A rotating quantum dot: 7 spin-polarized electrons with angular momentum 23 at coupling 4

In the 2D continuum and in oscillator units, 7 spin-polarized electrons have H = Σ (pᵢ² + rᵢ²)/2 + Σ 4/rᵢⱼ, with 21 pairs. Bound the lowest energy E with total angular momentum 23.

Final and intermediate bounds are rounded outwards (lower ones down, upper ones up), with their coefficients rounded in the safe direction. Gaps come from the printed bounds.

1. No repulsion. Angular momentum 23 takes at least 23 quanta, so E ≥ 23 + 7 = 30.

2. A tangent. 1/r is convex in r², so 1/r ≥ 3/(2d) − r²/(2d³) for any d > 0, which leaves a solvable oscillator. The sum of rᵢⱼ² is the particle number times the sum of squared distances from the centre of mass, so only the relative modes soften, to a frequency Ω. Here Ω² = 1 − 28/d³ and the constant is 126/d. The 23 quanta cost 1 each in the centre of mass and Ω < 1 otherwise, so with zero-point motion the oscillators give at least 1 + 29Ω. At and near the optimized d:
d = 3.4: Ω = √(1 − 28/3.4³) ≥ 0.5362 and E ≥ 1 + 29·0.5362 + 126/3.4 ≥ 53.60
d = 3.8: Ω = √(1 − 28/3.8³) ≥ 0.6998 and E ≥ 1 + 29·0.6998 + 126/3.8 ≥ 54.45
d = 4.7: Ω = √(1 − 28/4.7³) ≥ 0.8545 and E ≥ 1 + 29·0.8545 + 126/4.7 ≥ 52.58

3. A determinant. Fill the unit oscillator's orbitals, labelled by right and left circular quanta: (0,0) (1,0) (2,0) (3,0) (4,0) (6,0) (7,0) for all spins parallel. The pair distribution follows from the form factors ⟨a|e^(ik·r)|b⟩, quoted without e^(−x/2), where x = k²/2. Each mode contributes the Laguerre polynomial Lₙ(y) on the diagonal, and the squared modulus (m!/n!)y^(n−m)[Lₘ^(n−m)(y)]² between m < n quanta, with y = x/2.
The diagonal form factors sum to 7 − 23x/2 + 23x²/4 − 5x³/4 + 17x⁴/128 − 9x⁵/1280 + x⁶/5760 − x⁷/645120, whose square is 49 − 161x + 851x²/4 − 599x³/4 + 4075x⁴/64 − 17.528125x⁵ + 18743x⁶/5760 − 19211x⁷/46080 + 64081x⁸/1720320 − 11971x⁹/5160960 + 3421x¹⁰/34406400 − 589x¹¹/206438400 + 193x¹²/3715891200 − x¹³/1857945600 + x¹⁴/416179814400.
Exchange removes the sum of all squared moduli, 7 − 6x + 31x²/2 − 91x³/8 + 469x⁴/96 − 175x⁵/128 + 2203x⁶/7680 − 2161x⁷/46080 + 9931x⁸/1720320 − 3917x⁹/7741440 + 781x¹⁰/25804800 − 737x¹¹/619315200 + 31x¹²/1061683200 − x¹³/2477260800 + x¹⁴/416179814400.
Halving the rest, Σ⟨e^(ik·rᵢⱼ)⟩ = (21 − 155x/2 + 789x²/8 − 1107x³/16 + 11287x⁴/384 − 8.08046875x⁵ + 68363x⁶/46080 − 1705x⁷/9216 + 1805x⁸/114688 − 28079x⁹/30965760 + 7139x¹⁰/206438400 − 103x¹¹/123863040 + 169x¹²/14863564800 − x¹³/14863564800)e^(−x). By Fourier transformation, xʲe^(−x) adds to ⟨rˢ⟩ the Gaussian's value times (−s/2)(1 − s/2)…(j − 1 − s/2).
In Σ⟨1/rᵢⱼ⟩ the powers of x count as 1, 1/2, 3/4, 15/8, … times √(π/2), which gives (21 − 155/4 + 2367/32 − 16605/128 + 395045/2048 − 1954827/8192 + 15791853/65536 − 25600575/131072 + 522682875/4194304 − 1023900735/16777216 + 2967689439/134217728 − 1498602105/268435456 + 3770269503/4294967296 − 557732175/8589934592)·√(π/2) ≤ 9.1942.
Its centre of mass isn't in the ground state, so the determinant is kept whole, with the oscillator energy 30, half of it kinetic.

4. The upper bound. Stretching that state by t gives ⟨H⟩ ≤ 15/t² + 15t² + 36.777/t. At t = 1.26, E ≤ 62.46.

Result: 54.45 ≤ E ≤ 62.46. The gap is 24.7% of the trial energy's rise above step 1, 32.46.

The single tangent and the same determinant at other couplings, with gaps relative to the upper bound's rise above 30:
Coupling 0.8: 35.283 ≤ 1 + 29·√(1 − 5.6/3.25³) + 25.2/3.25 ≤ E ≤ 15(1.06² + 1/1.06²) + 7.35536/1.06 ≤ 37.143, a gap of 26.0%
Coupling 2.4: 45.215 ≤ 1 + 29·√(1 − 16.8/3.5³) + 75.6/3.5 ≤ E ≤ 15(1.17² + 1/1.17²) + 22.06608/1.17 ≤ 50.352, a gap of 25.2%
Coupling 6: 65.25 ≤ 1 + 29·√(1 − 42/4³) + 189/4 ≤ E ≤ 15(1.37² + 1/1.37²) + 55.1652/1.37 ≤ 76.42, a gap of 24.1%
Coupling 10: 84.96 ≤ 1 + 29·√(1 − 70/4.5³) + 315/4.5 ≤ E ≤ 15(1.55² + 1/1.55²) + 91.942/1.55 ≤ 101.60, a gap of 23.2%
Coupling 20: 127.32 ≤ 1 + 29·√(1 − 140/5.4³) + 630/5.4 ≤ E ≤ 15(1.9² + 1/1.9²) + 183.884/1.9 ≤ 155.09, a gap of 22.2%